Error bounds on the kinetic energy of p-quinone methide

p-Quinone methide, C₇H₆O, is the planar ring C(O)–CH–CH–C(CH₂)–CH–CH, numbered 1 to 6 in that order, with O7 on C1 and C8 on C4. The ring atoms lie on a circle in the yz plane, with z pointing from its centre to C1 and numbers increasing from +z towards +y, and outside bonds are radial (120° angles within substituents). Its bonds, and their symmetric copies, are C1–C2 = 1.48, C2–C3 = 1.36, C3–C4 = 1.46, C1–O7 = 1.23, C4–C8 = 1.36 and C–H = 1.09 Å. Ĥ is the Coulomb Hamiltonian of 8 π electrons (48 more are frozen) in 8 orbitals: π₁² π₂² π₃² π₄² of Hartree–Fock (RHF) in cc-pVDZ, and the 4 virtual π combinations closest to the STO-3G space. Its rounded integrals define a finite-basis problem, not the continuum one. Energies are in mEh, with totals counted from E(RHF) = −343.420 Eh. The Fock levels are π₁ −551 (29% on C1), π₂ −477 (29% on C4), π₃ −381, π₄ −328 (31% on C8), π₅ 109 (29% on C8), π₆ 250, π₇ 301 (30% on C1) and π₈ 452. Percentages are uncertified weights of orbitals on atoms and, below, of vectors in excitations i → a of the RHF determinant (only the largest are listed).

ψ is the lowest of 924 ¹A₁ states (in C₂v), and A is the kinetic energy, ½Σp² over the 8 active electrons (in Eh). Operators are projected on these states. Atomic orbitals are the valence STO-3G functions, projected on the active orbitals and Löwdin-orthogonalized. Enclose ⟨A⟩ in ψ from the means E, a and standard deviations σ, Δ of Ĥ, A in trial states φ: the normalized Møller–Plesset wavefunctions through a given order. A sharp floor under the second level may be used. Bounds are rounded outwards. Widths are taken from the printed bounds; other table entries, intermediate steps and diagnostics use unrounded values.

As an exception, ratios quoted in the text come from the printed numbers. Bounds on sin θ are rounded up, and the worst-case cos θ down.

The one-electron matrix of A has the rounded eigenvalues 0.87, 1, 1.04, 1.41, 1.96, 2.02, 2.35, 2.98. Filling the unrounded ones from either end with 4 pairs gives A₋ = 8.6 ≤ A ≤ A₊ = 18.7. Shell by shell, RHF gives 2×1.209 (π₁) + 2×1.261 (π₂) + 2×1.038 (π₃) + 2×1.230 (π₄) ≈ 9.48. The determinant's Δ² = 2×0.296² (π₁ → π₅) + 2×0.296² (π₂ → π₅) + 2×0.281² (π₁ → π₇) + 2×0.261² (π₂ → π₇) + 2×0.198² (π₄ → π₅) + 2×0.159² (π₁ → π₈) + … ≈ 0.937², and its σ² = 279² is 7.8% π₃² → π₆², 7.4% π₂ π₄ → π₅ π₇ and 6.1% π₄² → π₅². The second ¹A₁ level (28% π₄² → π₅²), rounded down, is β = 178. A verified Cholesky factorization of Ĥ − β plus a rank-one term proves that only ψ lies below it (this step needs the whole matrix, and is not timed below).

Write ψ = φ cos θ + χ sin θ, with χ ⊥ φ. Any admixture of levels above β adds to the spread of φ's energy, so (Temple, Eckart) tan θ ≤ σ/(β − E), which for order 1 is 128.1/(178 + 79.5): at worst, sin θ = 0.446 and cos θ = 0.8950. If B ⪰ 0 has mean b in φ, Cauchy–Schwarz gives ⟨B⟩ ≥ ⟨ψ|B|φ⟩²/b ≥ (b cos θ − Δ sin θ)²/b for a positive bracket (Weinhold). Here a = 9.56 and Δ = 0.9307. For B = A − 8.6 the bracket is 0.96×0.8950 − 0.9307×0.446 = 0.44, so ⟨A⟩ ≥ 8.6 + 0.44²/0.96 ≈ 8.8. For B = 18.7 − A the bracket is 9.14×0.8950 − 0.9307×0.446 = 7.77, so ⟨A⟩ ≤ 18.7 − 7.77²/9.14 ≈ 12.1.

The same steps for each trial state, with the milliseconds taken to find it, give:
φ | dimension | ms | E | σ | a | Δ | sin θ ≤ | lower | upper
RHF | 1 | <0.1 | 0.0 | 279 | 9.48 | 0.937 | 0.844 | A₋ | 16.9
order 1 | 87 | 0.7 | −79.5 | 128 | 9.56 | 0.931 | 0.446 | 8.8 | 12.1
order 2 | 625 | 1 | −96.2 | 72.0 | 9.60 | 0.968 | 0.255 | 9.1 | 10.7
order 3 | 913 | 2 | −101.0 | 43.2 | 9.63 | 0.994 | 0.154 | 9.32 | 10.14
order 4 | 924 | 2 | −102.5 | 26.0 | 9.64 | 1.01 | 0.0922 | 9.45 | 9.91
order 6 | 924 | 2 | −103.2 | 8.83 | 9.65 | 1.02 | 0.0314 | 9.58 | 9.73
order 8 | 924 | 3 | −103.3 | 2.79 | 9.657 | 1.02 | 0.00992 | 9.636 | 9.678

The RHF value, 9.4751, is first excluded by order 6, and order 8 proves that correlation in this space raises ⟨A⟩ by 0.160 to 0.203 Eh. The width at order 8 is 23% of 0.182, the distance from RHF's 9.475 to the uncertified true 9.657.

Diagonalization (uncertified) gives E₀ = −103.29 and ⟨A⟩ = 9.6575, and locates the slack. For some of the trial states, the table compares the bound on sin θ that an exact E₀ would allow with the true value, and then shows what the error χ is made of and how much it changes ⟨A⟩:
φ | E − E₀ | Eckart's √((E − E₀)/(β − E₀)) | true sin θ | χ | cosine of χ and (A − a)φ | linear term, sin 2θ ⟨χ, Aφ⟩ | ⟨A⟩ − a
order 1 | 24 | 0.30 | 0.20 | 67% doubles | 0.047 | 0.017 | 0.10
order 2 | 7.1 | 0.16 | 0.11 | 50% doubles | 0.13 | 0.027 | 0.054
order 3 | 2.3 | 0.091 | 0.062 | 43% doubles | 0.17 | 0.020 | 0.029
order 4 | 0.76 | 0.052 | 0.034 | 40% doubles | 0.19 | 0.013 | 0.016
order 6 | 0.080 | 0.017 | 0.011 | 40% doubles | 0.17 | 0.0038 | 0.0041

At order 2, the bound on sin θ is 2.3 times the truth: it allows for an error only 281 above E₀, while the root-mean-square excitation is 654. For order 2, (A − a)φ is 61% singles and χ mainly doubles, and taking the two as parallel overstates the linear term 7.7-fold.

With order 8's sin θ ≤ 0.00992, other observables are bounded too:
observable | range | RHF | a | Δ | lower | upper
C5–C6 π bond order, ½(u†v + v†u) summed over spin, for their atomic p_x orbitals u and v, averaged over its C₂v images | [−1, 1] | 0.905 | 0.846 | 0.280 | 0.840 | 0.852
dipole moment μ_z, Σqz over all charges q, about the centre of nuclear charge (in D) | [−54, 53] | −5.04 | −3.71 | 8.12 | −3.88 | −3.54